A donor with three different masses

The masses along x, y and z are 1, 4 and 10. In effective atomic units H = ½p_x² + 0.125p_y² + 0.05p_z² − 1/r. Enclose E, the lowest level with odd parity under x → −x, odd parity under y → −y and even parity under z → −z, in the 3D continuum.

Bounds are rounded outwards (lower ones down, upper ones up). Gaps and percentages come from the printed numbers.

Lowering every inverse mass to 0.1 leaves a Coulomb level with n = 3, so E ≥ −1/(2·0.1·3²) ≥ −0.5556. The kinetic energy contains 0.05(p_x² + p_y² + p_z²), 0.075(p_x² + p_y²) and 0.375p_x². Each can take part of the charge, as a Coulomb problem in 3, 2 and 1 dimensions with n ≥ 3, 5/2 and 1. Shares in the ratio 0.9 : 0.9375 : 0.75 give E ≥ −1/5.175 ≥ −0.1933. From above, the trial function r² e^(−λr) with nℓ, abs(m) = 3d, 2 has ⟨H⟩ = 0.275λ² − (1/3)λ, and λ = 0.61 gives E ≤ −0.1010.

To prove E ≥ ε, show that H − ε has no negative eigenvalue. For a share t of the kinetic energy, write H − ε = [t(p² + λ²)/2 − 1/r] + W. The bracket is diagonal in the Sturmians, which are Coulomb functions with the common exponent λ and ⟨1/r⟩ = 1. Its entries are tλn − 1, with n = radial nodes + ℓ + 1, so only the first few are negative. W is a sum of squares ‖Xψ‖². Projecting each Xψ on a few Sturmians can only lower it, and leaves a finite matrix (Bazley–Fox).

Take t = 0.1, λ = 1.8 and ε = −0.1621, so that W = 0.45p_x² + 0.075p_y² + 0.0001. Drop the last term, which is positive. Let c₁ to c₅ be ψ's coefficients on (nℓ, abs(m)) = (3d, 2), (4d, 2), (5d, 2), (5g, 4), (5g, 2). The bracket is nonnegative on all others, and on these it gives
  −0.46c₁² − 0.28c₂² − 0.1c₃² − 0.1c₄² − 0.1c₅².
Projected on n ≤ 4, the term in p_x² adds
  0.9720(c₁ + (√6/12)c₂ − (√21/42)c₃ − (5/8)c₄ + (5√7/56)c₅)²
  + 0.6075(c₂ + (√14/7)c₃ + (√6/12)c₄ − (√42/84)c₅)²
  + 0.4050(c₃)²
  + 0.4050(c₄)²
  + 0.4050(c₅)².
The term in p_y² adds
  0.1620(c₁ + (√6/12)c₂ − (√21/42)c₃ + (5/8)c₄ + (5√7/56)c₅)²
  + 0.1013(c₂ + (√14/7)c₃ − (√6/12)c₄ − (√42/84)c₅)²
  + 0.06750(c₃)²
  + 0.06750(c₄)²
  + 0.06750(c₅)².
The sum has the diagonal 0.674, 0.476, 0.589, 0.845, 0.440. Eliminating c₅ down to c₁ gives the pivots 0.440, 0.808, 0.570, 0.257, 0.027. With no negative pivots, E ≥ −0.1621.

Now every square is projected on n ≤ N + 1 and ℓ ≤ max ℓ + 1. The upper bound is Rayleigh–Ritz's on n ≤ N, with its own λ, and both are checked in interval arithmetic.
N | max ℓ | functions | λ | t | lower | upper | gap/binding | seconds, given λ
3 | 2 | 1 | 1.8 | 0.098 | −0.160 | −0.101 | 0.49 | 0.04
4 | 3 | 2 | 1.5 | 0.099 | −0.150 | −0.101 | 0.40 | 0.04
5 | 4 | 5 | 1.4 | 0.099 | −0.134 | −0.1169 | 0.14 | 0.05
7 | 6 | 14 | 1.2 | 0.099 | −0.1235 | −0.12062 | 0.024 | 0.05
9 | 8 | 30 | 1.2 | 0.099 | −0.12189 | −0.12137 | 0.0043 | 0.06
12 | 11 | 70 | 1.2 | 0.099 | −0.121638 | −0.121567 | 5.8e-4 | 0.07
16 | 12 | 154 | 1.5 | 0.099 | −0.1216108 | −0.1216010 | 8.1e-5 | 0.1
22 | 14 | 336 | 1.5 | 0.099 | −0.12160765 | −0.1216060 | 1.4e-5 | 0.3
30 | 17 | 672 | 1.5 | 0.099 | −0.12160715 | −0.12160686 | 2.4e-6 | 1
The binding energy obeys 0.12160686 ≤ −E ≤ 0.12160715, and relative gaps use its lower end. The earlier lower bounds fall short of the best upper one by 357% (heaviest mass), 59% (split charge) and 33% (the worked projection).

At N = 16 and ε = −0.1216108, W = 0.4505p_x² + 0.0755p_y² + 0.0005p_z² + 0.0102358. Without the term in p_x², the bound is −0.37; without p_y², the bound is −0.161; without p_z², the bound is −0.121706.

Keeping only the lowest angular momenta, at N = 16 and the same λ, with t searched afresh:
max ℓ | its weight in ψ at N = 30 (uncertified) | lower | upper
2 | 0.8059 | −0.176 | −0.101
4 | 0.1646 | −0.1272 | −0.1171
6 | 0.0252 | −0.12238 | −0.12073
8 | 0.0037 | −0.12173 | −0.12144
10 | 5.5e-4 | −0.121627 | −0.121577

The best Ritz function's moments (uncertified), with the first trial's in brackets, are ⟨1/r⟩ ≈ 0.243 (0.203), ⟨x²⟩ ≈ 18.6 (16.1), ⟨y²⟩ ≈ 7.61 (16.1), ⟨z²⟩ ≈ 1.44 (5.37), ⟨p_x²⟩ ≈ 0.142 (0.159), ⟨p_y²⟩ ≈ 0.331 (0.159) and ⟨p_z²⟩ ≈ 0.189 (0.0532).

Other levels, bounded the same way:
sector | level | lower | upper | level − E ≥ | ≤
even in x, even in y, even in z | 1 | −1.50920 | −1.50889 | −1.38760 | −1.38728
even in x, even in y, odd in z | 1 | −0.56261 | −0.56256 | −0.44101 | −0.44095
even in x, odd in y, even in z | 1 | −0.41203 | −0.41198 | −0.29043 | −0.29037

The sector's lowest level of H + gp_z² is concave in g, and its slope is the mean ⟨p_z²⟩. So the chords between lower bounds at ±g and E ≤ −0.12160686 enclose that mean.
g | lower at g | lower at −g | mean ≥ | ≤
0.01 | −0.11983934 | −0.12364023 | 0.176 | 0.204
0.002 | −0.12123506 | −0.12198971 | 0.1859 | 0.1915
0.0002 | −0.12156948 | −0.12164492 | 0.1869 | 0.1903